Laser alignment of diazomethane at 300 GW/cm²

Treat diazomethane (SMILES C=[N+]=[N-]) as a rigid rotor with polarizabilities 7.25, 3.17 and 3.01 Å³ along its principal axes of inertia a, b and c (B3LYP/def2-SVPD), in a linearly polarized, nonresonant laser. With no angular momentum about the polarization, a state is a function of the polarization's direction n = (x, y, z) in that frame. In GHz, with L = −i n×∇ on the unit sphere, rounded rotational constants, a coupling of 0.3163 per Å³·GW/cm² and an isotropic shift dropped,

H = 271.9 L_x² + 11.31 L_y² + 10.86 L_z² − 402x² − 15y².

Ignoring nuclear spin, bound the ground level E, the distance δ to the lowest level that is odd under n → −n, and the alignment ⟨x²⟩. All claims are about this model, not about experiment.

Bounds, including derived ones, are rounded outwards (lower ones down, upper ones up). Percentages come from the printed numbers.

Write X = x², Y = y² and Z = z², so that X + Y + Z = 1. Since ‖(iL_x − w·yz)ψ‖² ≥ 0, L_x² ≥ w(Z − Y) − w²YZ for any real w, and cyclically for the other axes. The choices w = (−0.007, 5.39, −5.41) give

271.9 L_x² ≥ −1.9033(Z − Y) − 0.0133231YZ,
11.31 L_y² ≥ 60.9609(X − Z) − 328.579251ZX,
10.86 L_z² ≥ −58.7526(Y − X) − 317.851566XY,

so H ≥ U ≈ −282.287X − 71.849Y − 62.864Z − 0.013YZ − 328.579ZX − 317.852XY. A quadratic on a triangle is lowest at a corner, or at a stationary point of an edge or of the inside. The corners give −282.287, −71.849 and −62.864, and the stationary points −291.352 at (0.834, 0, 0.166) and −291.361 at (0.831, 0.169, 0). Hence E ≥ −291.37, where the potential alone gives −402.

The table shows what each square is worth, with the other w's optimized again. If the w's add to zero, U is the local energy of the exponential of a quadratic form, as in Barta's method. Slack is the distance to the best upper bound below, −281.43162319, relative to the zero-point energy 121.

choice | bound | slack
all three free | −291.37 | 8.2%
sum zero: (−0.003, 5.4, −5.397) | −291.39 | 8.2%
without 271.9 L_x² | −291.41 | 8.2%
without 11.31 L_y² | −322.4 | 34%
without 10.86 L_z² | −321.0 | 33%

Here the third free parameter gains almost nothing over Barta's form.

From above, |x|⁵ has ⟨x²⟩ = 11/13 and energy 22.17·25/9 − 402·11/13 − 15/13, so E ≤ −279.72, too high by 1.4% of the zero-point energy. To converge, keep the spherical harmonics of one parity up to degree J (Ritz's upper bound), and among the rest replace the potential by −402. That lowers H and leaves only degree J + 2 coupled, while higher degrees lie above 10.86(J + 4)(J + 5) − 402.

J (even, odd) | E | odd level | δ | time
0, 1 | [−391, −139] | [−352, −222] | [−213, 169] | 10 ms
2, 3 | [−309, −261] | [−287, −275] | [−26, 34] | 10 ms
4, 5 | [−282.2, −280.1] | [−281.45, −281.14] | [−1.4, 1.1] | 10 ms
6, 7 | [−281.440, −281.403] | [−281.3638, −281.3601] | [0.039, 0.080] | 20 ms
8, 9 | [−281.43167, −281.43137] | [−281.363088, −281.363066] | [0.06828, 0.06861] | 30 ms
10, 11 | [−281.4316234, −281.4316221] | [−281.36308463, −281.36308453] | [0.0685374, 0.0685389] | 40 ms
12, 13 | [−281.43162324, −281.43162319] | [−281.36308464, −281.36308458] | [0.0685385, 0.0685387] | 60 ms

This passes the three squares at J = 4. Without the laser δ would be 22.17, so it is now 0.0031 of that. E is concave in the coefficient 402 of −x², with slope −⟨x²⟩. It is at least −278.1093 at 398 and −284.7576 at 406, and at most −281.4316 midway. So (−278.1093 + 281.4316)/4 ≤ ⟨x²⟩ ≤ (−281.4316 + 284.7576)/4, and the a axis of diazomethane has 0.83057 ≤ ⟨x²⟩ ≤ 0.83150. The last Ritz state has means (0.831, 0.084, 0.084) for (X, Y, Z), uncertified.

Gaps and ratios use the printed bounds unless stated. Intermediate decimals and uncertified values are each rounded from full precision.